Three-index conditions on a few orbitals: quartet WN at 2.4 Å, (11e, 10o)

The bond is stretched from 1.67 to 2.4 Å. H is the Coulomb Hamiltonian of 11 electrons in the 10 natural orbitals of a ⁴A₂ CASSCF/def2-SVP (core potential on W) solution, with 5 inner orbitals (3 a₁, 1 b₁, 1 b₂) kept full. This finite model is defined by its integrals in double precision, and its lower bounds say nothing about the continuum.

Orbitals (C2v labels; main atomic weights):
1 (a₁): N 2sσ
2 (a₁): σ; N 2p 65%, W 5d 20%
3 (b₁), 4 (b₂): π; N 2p 54%, W 5d 46%
5 (a₁), 6 (a₂): W 5dδ
7 (a₁): σ on W; W 6s 62%, W 5d 37%
8 (b₁), 9 (b₂): π*; W 5d 54%, N 2p 46%
10 (a₁): σ*; W 5d 40%, N 2p 35%

The determinant Φ with occupations |2222111000⟩ and unpaired spins up lies at −120.3683 hartree. E is H's lowest quartet eigenvalue, in millihartree (mEh) from there, and −E will be called the correlation energy. On which orbitals must T1 and T2′ be imposed to mend the DQG lower bound?

Energy bounds are rounded outwards (lower ones down, upper ones up). The gaps and percentages that follow come from the printed numbers.

⟨H⟩ is linear in the one- and two-electron density matrices (the moments), so its minimum under conditions that every state obeys is a lower bound, here certified in interval arithmetic. The minimizing moments are called the optimum. With annihilators a, occupations n = a†a and their total N, ⟨B†B⟩ ≥ 0 for any linear combination B of monomials aa (D), a†a† (Q) or a†a (G). For aaa (T1) or a†aa (T2), the three-electron terms cancel in ⟨B†B + BB†⟩ ≥ 0. T2′ is ⟨B†B + CC†⟩ ≥ 0, where C is of type a†aa and B adds single annihilators to it. The moments are averaged over the quartet (Ψ's below, too), and obey the sum rules ⟨S²⟩ = 15/4 and ⟨X(N − 11)⟩ = 0 for X = 1 or a†a.

Full CI (5,008 ⁴A₂ functions) gives a state Ψ with the leading weights |2222111000⟩ 0.321, |2212111100⟩ 0.112, |2221111010⟩ 0.112, |2211111110⟩ 0.080, |2202111200⟩ 0.065, |2220111020⟩ 0.065 and occupations 1.997, 1.780, 1.433, 1.433, 1.000, 1.000, 0.999, 0.568, 0.568, 0.222. With such a weight, Φ may lie well above the Hartree–Fock determinant, which would make relative gaps look smaller. Ψ proves E ≤ −354.67 and is numerically exact, so a lower bound's gap to that is its own slack. DQG gives E ≥ −389.6 in 0.7 s, a gap of 34.93 mEh, or 9.8% of the correlation energy.

Restricted to k orbitals, T1 and T2′ are matrices with one row for each operator, or k(2k² − k + 1) spin-adapted rows. The DQG optimum, with (uncertified) occupations 1.995, 1.768, 1.507, 1.507, 0.998, 0.998, 1.004, 0.500, 0.500, 0.225, violates them by over 10⁻⁵ on 28 of the 45 pairs, 112 of the 120 triples and 210 of the 210 quadruples of orbitals. An eigenvalue is the least value of a condition's mean square over B with coefficients of norm 1. Each line below adds the conditions on one of the most violated sets to DQG, or on all sets of a size at once, as separate matrices.
orbitals | rows | lowest eigenvalue | E ≥ | DQG gap closed
{2,7} | 14 | −0.0061 | −389.6 | 0%
{2,10} | 14 | −0.0060 | −389.5 | 0.3%
{2,5,10} | 48 | −0.057 | −389.0 | 1.7%
{2,6,10} | 48 | −0.057 | −389.0 | 1.7%
{2,7,10} | 48 | −0.045 | −388.6 | 2.9%
{2,5,7,10} | 116 | −0.065 | −387.9 | 4.9%
{2,6,7,10} | 116 | −0.065 | −387.9 | 4.9%
{2,3,5,10} | 116 | −0.059 | −388.7 | 2.6%
{2,4,5,10} | 116 | −0.059 | −388.7 | 2.6%
all pairs | 630 | – | −389.4 | 0.6%
all triples | 5760 | – | −385.9 | 11%

Now grow the best of those quadruples, 2 [σ], 6 [W 5dδ], 7 [σ on W] and 10 [σ*], by adding each time the orbital that exposes the lowest eigenvalue. The DQG optimum violates T1 on the set. Take B₁ = a₆↑a₂↓a₂↑ and B₂ = a₁₀↑a₆↓a₂↑ (braces are anticommutators).
rounded mean of | Ψ | DQG
{B₁†, B₁} = n₂↑n₂↓n₆↑ + (1−n₂↑)(1−n₂↓)(1−n₆↑) = 1 − n₂↑ − n₂↓ − n₆↑ + n₂↑n₂↓ + n₂↑n₆↑ + n₂↓n₆↑ | 0.443 | 0.453
{B₂†, B₂} = n₂↑n₆↓n₁₀↑ + (1−n₂↑)(1−n₆↓)(1−n₁₀↑) | 0.037 | −0.004
{B₁†, B₂} = [n₂↑ + (1−n₂↑)]a†₂↓a†₆↑a₁₀↑a₆↓ = a†₂↓a†₆↑a₁₀↑a₆↓ | 0.091 | 0.078
The last column's −0.004 for B₂ is already impossible, and the cross term makes it worse. For B = B₁ − 4B₂, ⟨B†B + BB†⟩ = 0.453 − 16×0.004 − 8×0.078 = −0.235, against 0.307 in Ψ.
The DQG optimum violates T2′ on the set. Take B₁ = a†₆↓a₂↓a₂↑ and B₂ = a†₆↑a₁₀↑a₂↑.
rounded mean of | Ψ | DQG
{B₁†, B₁} = n₂↑n₂↓(1−n₆↓) + (1−n₂↑)(1−n₂↓)n₆↓ = n₆↓ + n₂↑n₂↓ − n₂↑n₆↓ − n₂↓n₆↓ | 0.443 | 0.452
{B₂†, B₂} = n₂↑(1−n₆↑)n₁₀↑ + (1−n₂↑)n₆↑(1−n₁₀↑) | 0.037 | −0.005
{B₁†, B₂} = [n₂↑ + (1−n₂↑)]a†₂↓a†₆↑a₁₀↑a₆↓ = a†₂↓a†₆↑a₁₀↑a₆↓ | 0.091 | 0.078
The last column's −0.005 for B₂ is already impossible, and the cross term makes it worse. For B = B₁ − 4B₂, ⟨B†B + BB†⟩ = 0.452 − 16×0.005 − 8×0.078 = −0.252, against 0.307 in Ψ. With 116 rows on {2,6,7,10} (0.7 s), E ≥ −387.9: 4.9% of the DQG gap is closed.

Adding orbital 1, 3, 4, 5, 8 or 9 would expose an eigenvalue of −0.0047, −0.018, −0.018, −0.063, −0.017 or −0.017, so 5 [W 5dδ] is next. The previous optimum violates T1 on the enlarged set. Take B₁ = a₅↑a₂↓a₂↑ and B₂ = a₁₀↑a₅↓a₂↑.
rounded mean of | Ψ | optimum
{B₁†, B₁} = n₂↑n₂↓n₅↑ + (1−n₂↑)(1−n₂↓)(1−n₅↑) = 1 − n₂↑ − n₂↓ − n₅↑ + n₂↑n₂↓ + n₂↑n₅↑ + n₂↓n₅↑ | 0.443 | 0.446
{B₂†, B₂} = n₂↑n₅↓n₁₀↑ + (1−n₂↑)(1−n₅↓)(1−n₁₀↑) | 0.037 | 0.004
{B₁†, B₂} = [n₂↑ + (1−n₂↑)]a†₂↓a†₅↑a₁₀↑a₅↓ = a†₂↓a†₅↑a₁₀↑a₅↓ | 0.091 | 0.080
In the last column the cross term's size exceeds the Cauchy–Schwarz limit √(0.446×0.004) = 0.042. For B = B₁ − 4B₂, ⟨B†B + BB†⟩ = 0.446 + 16×0.004 − 8×0.080 = −0.130, against 0.307 in Ψ.
The previous optimum violates T2′ on the enlarged set. Take B₁ = a†₅↓a₁₀↓a₁₀↑ and B₂ = a†₅↑a₁₀↑a₂↑.
rounded mean of | Ψ | optimum
{B₁†, B₁} = (1−n₅↓)n₁₀↑n₁₀↓ + n₅↓(1−n₁₀↑)(1−n₁₀↓) = n₅↓ − n₅↓n₁₀↑ − n₅↓n₁₀↓ + n₁₀↑n₁₀↓ | 0.443 | 0.447
{B₂†, B₂} = n₂↑(1−n₅↑)n₁₀↑ + (1−n₂↑)n₅↑(1−n₁₀↑) | 0.037 | 0.004
{B₁†, B₂} = −[n₁₀↑ + (1−n₁₀↑)]a†₅↑a†₁₀↓a₅↓a₂↑ = −a†₅↑a†₁₀↓a₅↓a₂↑ | −0.091 | −0.080
In the last column the cross term's size exceeds the Cauchy–Schwarz limit √(0.447×0.004) = 0.042. For B = B₁ + 4B₂, ⟨B†B + BB†⟩ = 0.447 + 16×0.004 − 8×0.080 = −0.129, against 0.307 in Ψ. With 230 rows on {2,5,6,7,10} (0.7 s), E ≥ −387.3: 6.6% of the DQG gap is closed.

Adding orbital 1, 3, 4, 8 or 9 would expose an eigenvalue of −0.0050, −0.034, −0.034, −0.030 or −0.030, so 3 [π] is next. The previous optimum violates T1 on the enlarged set. For B = a₇↓a₇↑a₃↑, {B†, B} = n₃↑n₇↑n₇↓ + (1−n₃↑)(1−n₇↑)(1−n₇↓) = 1 − n₃↑ − n₇↑ − n₇↓ + n₃↑n₇↑ + n₃↑n₇↓ + n₇↑n₇↓ has the mean 0.002 in Ψ, but −0.011 in that optimum.
The previous optimum violates T2′ on the enlarged set. Take B₁ = a†₅↑a₇↑a₃↑ and B₂ = a†₅↓a₇↓a₃↑.
rounded mean of | Ψ | optimum
{B₁†, B₁} = n₃↑(1−n₅↑)n₇↑ + (1−n₃↑)n₅↑(1−n₇↑) = n₅↑ − n₃↑n₅↑ + n₃↑n₇↑ − n₅↑n₇↑ | 0.169 | 0.167
{B₂†, B₂} = n₃↑(1−n₅↓)n₇↓ + (1−n₃↑)n₅↓(1−n₇↓) | 0.165 | 0.147
{B₁†, B₂} = −[n₃↑ + (1−n₃↑)]a†₅↓a†₇↑a₇↓a₅↑ = −a†₅↓a†₇↑a₇↓a₅↑ | −0.166 | −0.163
In the last column the cross term's size exceeds the Cauchy–Schwarz limit √(0.167×0.147) = 0.157. For B = B₁ + B₂, ⟨B†B + BB†⟩ = 0.167 + 0.147 − 2×0.163 = −0.012, against 0.002 in Ψ. With 402 rows on {2,3,5,6,7,10} (1.0 s), E ≥ −386.5: 8.9% of the DQG gap is closed.

Adding orbital 1, 4, 8 or 9 would expose an eigenvalue of −0.0054, −0.053, −0.057 or −0.032, so 8 [π*] is next. With 644 rows on {2,3,5,6,7,8,10} (1.6 s), E ≥ −383.1: 19% of the DQG gap is closed.

Adding orbital 1, 4 or 9 would expose an eigenvalue of −0.0068, −0.075 or −0.089, so 9 [π*] is next. With 968 rows on {2,3,5,6,7,8,9,10} (3.0 s), E ≥ −378.9: 31% of the DQG gap is closed.

Adding orbital 1 or 4 would expose an eigenvalue of −0.0074 or −0.077, so 4 [π] is next. With 1,386 rows on {2,3,4,5,6,7,8,9,10} (6.2 s), E ≥ −368.54: 60% of the DQG gap is closed.

Orbital 1 [N 2sσ] comes last. With 1,910 rows on {1,2,3,4,5,6,7,8,9,10} (11 s), E ≥ −364.91: 71% of the DQG gap is closed, and 10.24 mEh (2.9% of the correlation energy) is left.

So 9 of the 10 orbitals, with 73% of the rows, bring 85% of what all 10 gain.